A Delsarte–Yudin test of the axes through a regular simplex with 15 vertices as a ground state of −r on ℝP¹³

N = 15 undirected axes in ℝ¹⁴ act as classical particles. Two at an angle θ have the distance r = sin θ. The energy E sums −r over all 105 pairs, and E₀ is its minimum. The candidate is the axes through the vectors in ℝ¹⁵ with 1 entry 14 and 14 entries −1, normalized, in the hyperplane of zero sum.

Bounds are rounded outwards (lower ones down, upper ones up).

Each has squared length 210. Moving j of the positive entries, in C(1, j) C(14, j) ways, lowers the dot product by 225j, so the inner product of the unit vectors is 1 − (15/14)j. For axes these inner products are squared.

With t = cos²θ, a pair has f(t) = −(1 − t)^(1/2). The zonal polynomials of ℝP¹³ are P₁ = (14t − 1)/13, P₂ = (96t² − 32t + 1)/65, P₃ = (528t³ − 360t² + 54t − 1)/221, … Decimals are calculated from unrounded values, and then rounded.
t | partners n | f | P₁ | P₂ | P₃
1/196 | 14 | −0.99744572 | −1/14 | 31/2401 | −0.0033203
So E/N = ½ Σ n f = −6.98212. The candidate's structure factors S_k = 1 + Σ n P_k are S₁ = 0, S₂ = 405/343, S₃ = 544875/571438, so it's a 1-design. Any configuration's S_k are sums of squares, and for h = Σ c_k P_k,
2E/N = 15c₀ − h(1) + Σ n (f − h) + Σ_(k≥1) c_k S_k.
A bound needs h ≤ f and c₁, c₂, … ≥ 0.

Equality needs h to touch f at the candidate's value of t, tangentially. That takes degree 1, which the design's strength covers. At t = 1/196, f = −0.99744572 and f′ = 0.50128041, so the tangent is h = −0.96419753 + 0.46547467 P₁. The slack f − h = (t − 1/196)² f⁽²⁾(ξ)/2 is nonnegative, like every derivative of f.

Hence E₀/N ≥ (15c₀ − h(1))/2 ≈ (15 × (−0.96419753) − (−0.49872286))/2. Both slack sums vanish exactly on the candidate, so it is a ground state, and −6.982121 ≤ E₀/N ≤ −6.982120. Newton's products have no negative coefficient on P₁, P₂, …, so the proof works for every f with nonnegative derivatives: the candidate is universally optimal in Cohn and Kumar's sense.